Bounds from closed walks for the attractive Hubbard model on the Kekulé honeycomb lattice at n = 1

Spin-½ electrons move on an infinite two-dimensional lattice with sites A, B, C, D, E and F in each cell. Each cell's bonds, with the far end's cell offset in brackets, are of two types:
  α (in hexagons): A–B, A–F, B–C, C–D, D–E, E–F, with t = 1
  β (between hexagons): A–D(1,0), B–E(0,1), F–C(1,−1), with t = 0.3
Each site has three bonds.

  H = −Σ_bonds t T_ij + Σ_sites U d_i,

with T_ij = Σ_σ (c†_iσ c_jσ + h.c.), n_i = n_i↑ + n_i↓ and d_i = n_i↑ n_i↓. Here U = −1. There is n = 1 electron per site, and e is the ground-state energy per site. What do closed walks prove about e and ⟨d⟩?

Bounds are rounded outwards (lower ones down, upper ones up). Gaps come from the printed bounds, as does the percentage after “at least”, which is rounded down.

The Langer–Mattis bound. The lattice is bipartite, with A, C and E on one side and B, D and F on the other, so averaging over particle–hole conjugation makes every ⟨n_iσ⟩ = ½. Then b_iσ = (2n_i,−σ − 1)c_iσ has {b, b†} = 1 and ⟨{c, b†}⟩ = 0, so c and b obey Pauli's principle as two orbitals would. Since d = (c†b + b†c)/4 + n_σ/2, H is quadratic in them apart from U/4 per site, and a level ε of the hopping matrix gives the block [[ε, −0.125], [−0.125, 0]] for each spin. Filling the negative levels gives
  e ≥ −0.25 − avg √(ε² + 0.0625),
where avg is the mean over that matrix's spectrum. The Fermi sea in a staggered potential ±Δ, averaged over its sign, has ⟨d_i⟩ = ¼ + m_i², m_i being its staggered shift of ⟨n_i↑⟩. With |U|m² ≥ 2Δm − Δ²/|U|,
  e ≤ −0.25 + Δ² − avg √(ε² + Δ²).

At wave vector k the levels solve ε⁶ − 6.27ε⁴ + (9.5643 − 1.38 cos k₁ − 1.38 cos k₂ − 1.38 cos(k₁ − k₂))ε² − 4.378729 + 1.2162 cos k₁ + 1.2162 cos k₂ − 0.18 cos(k₁ + k₂) + 1.2162 cos(k₁ − k₂) − 0.18 cos(2k₁ − k₂) − 0.18 cos(k₁ − 2k₂) = 0. Let w count the walks of j steps to each site, weighted by the product of their t. Then Σw², averaged over the start, is M_2j = avg ε^2j.
  From A (and likewise B, C, D, E and F), by j:
    1: 1 on B, F; 0.3 on D(1,0). Σw² = 2.09.
    2: 2.09 on A; 1 on C, E; 0.3 on E(0,1), C(1,−1), C(1,0), E(1,0). Σw² = 6.7281.
    3: 3.18 on B, F; 2 on D; 1.227 on D(1,0); 0.39 on F(0,1), B(1,−1); 0.3 on F(−1,1), B(0,−1), D(0,1), D(1,−1), B(1,0), F(1,0). Σw² = 26.574529.
    4: 6.7281 on A; 5.27 on C, E; 1.644 on E(0,1), C(1,−1), C(1,0), E(1,0); 0.6 on A(−1,0), A(1,0); 0.39 on A(−1,1), A(0,−1), A(0,1), A(1,−1); 0.3 on E(−1,1), C(0,−1), C(0,1), E(1,−1); 0.09 on E(1,1), C(2,−1). Σw² ≈ 113.33.
    5: 12.4913 on B, F; 10.72 on D; 5.30643 on D(1,0); 2.5272 on F(0,1), B(1,−1); 2.271 on 4 sites; 2.061 on D(0,1), D(1,−1); 0.69 on 4 sites; 0.39 on B(−1,1), F(0,−1); 0.3 on D(−1,1), D(0,−1); 0.207 on D(1,1), D(2,−1); 0.18 on D(2,0); 0.09 on 4 sites. Σw² ≈ 499.58.
Carried on to j = 6, this gives M_2 = 2.09, M_4 = 6.7281, M_6 = 26.574529, M_8 ≈ 113.33, M_10 ≈ 499.58 and M_12 ≈ 2246.2. Numbers marked ≈ are rounded from exact fractions, which the later steps use.

In x = ε², the square root has negative even derivatives and positive odd ones. So Gauss's quadrature overestimates its mean, and Radau's, with an extra node at x = 0, underestimates it.
  One Gauss node, at M_2: e ≥ −0.25 − √(2.09 + 0.0625) ≥ −1.7172.
  One Radau node, at M_4/M_2 ≈ 3.2192 with weight M_2²/M_4 ≈ 0.64923, and Δ = 0.21: −0.25 + 0.0441 − (0.35077) × 0.21 − (0.64923)√(3.2192 + 0.0441) gives e ≤ −1.4523.
More nodes are zeros of the orthogonal polynomials P_(j+1) = εP_j − a_j P_(j−1), with a_j = 2.09, 236/209, ≈2.0828, ≈0.34952, ≈2.7242, ≈0.94793. An equation with ≈ has rounded coefficients, and the nodes solve the exact one. Each sum is of weight × square root, and its bound is certified from unrounded values.
  Gauss, to M_6: x² − 5.302x + 4.3532 ≈ 0 at 1.01555 and 4.28648; 0.67152 × 1.03829 + 0.32848 × 2.08542 ≈ 1.38225, so e ≥ −1.6323.
  Radau, to M_8, Δ = 0.06: x² − 5.6516x + 5.4783 ≈ 0 at 1.24252 and 4.40903; 0.07204 × 0.06000 + 0.63205 × 1.11630 + 0.29591 × 2.10063 ≈ 1.33148, so e ≤ −1.5778.
  Gauss, to M_10: x³ − 8.3758x² + 19.922x − 11.859 ≈ 0 at 0.89785, 2.86051 and 4.61740; 0.59003 × 0.97997 + 0.18939 × 1.70968 + 0.22058 × 2.16331 ≈ 1.37919, so e ≥ −1.6292.
  Radau, to M_12, Δ = 0.02: x³ − 9.3237x² + 25.279x − 17.052 ≈ 0 at 1.01005, 3.52680 and 4.78683; 0.02194 × 0.02000 + 0.61697 × 1.00521 + 0.20765 × 1.87808 + 0.15344 × 2.18797 ≈ 1.34633, so e ≤ −1.5959.
Walks of 16 steps give −1.6285 ≤ e ≤ −1.6009, and of 24 steps give −1.6284 ≤ e ≤ −1.6021, and of 32 steps give −1.6284 ≤ e ≤ −1.6022, in <0.1 s. By Radau's rule the lower formula is at most −1.6283.

Anderson's bound instead spreads one cell of H − μN over equivalent terms of an operator h on the sites A00 B00 C00 D01 E01 F01, numbered from 1, and takes its lowest level over all particle numbers. Sites are named by position, so B10 is site B of cell (1,0). The best weights, at μ = −0.5, round to
  h = −6(T_12 + T_23 + T_45 + T_56)/4 − 0.9 T_25 − 6(d_2 + d_5)/2 + 3(n_2 + n_5)/2.
With 0, 1, 2, … electrons the lowest levels are about 0.00, −1.84, −4.17, −5.62, −7.299, −7.299, −7.299, −7.299, −7.299, −5.62, −4.17, −1.84, 0.00. The proved minimum gives e ≥ [−7.2990 − 0.5 × 6]/6 = −1.7165.
Below, U varies, and the best bounds' gap is relative to U/2 minus the upper bound.
U | Langer–Mattis | cluster | upper bound | gap
−0.25 | −1.4165 | −1.5095 | −1.4144 | 0.16%
−0.5 | −1.4840 | −1.5760 | −1.4771 | 0.56%
−1 | −1.6284 | −1.7165 | −1.6022 | 2.4%
−2 | −1.9523 | −2.0275 | −1.8523 | 12%
−4 | −2.7077 | −2.7418 | −2.4905 | 44%
The cluster is better in no row. At large |U| the two formulas tend to U/2 − 4.18/|U| and U/2 − 2.09/|U|.

At U = −1, a matrix-product state of bond dimension 120 on independent strips improves the upper bound to −1.6060, so at least 14% of the gap between the two 32-step bounds lies on the upper side. Thus −1.6284 ≤ e ≤ −1.6060. The lower bound comes from walks of 32 steps, by a separate certificate that is not shown. Since e is concave in U with slope ⟨d⟩, the chord to U = 0 gives ⟨d⟩ ≥ (−1.3524 + 1.6060)/1 ≥ 0.253, and that to U = −2 gives ⟨d⟩ ≤ (−1.6060 + 1.9523)/1 ≤ 0.347. The bound −1.3524 at U = 0 is from the same Gauss rule. Uncertified, the lower formula's slope is 0.301, and the best trial state has 0.284.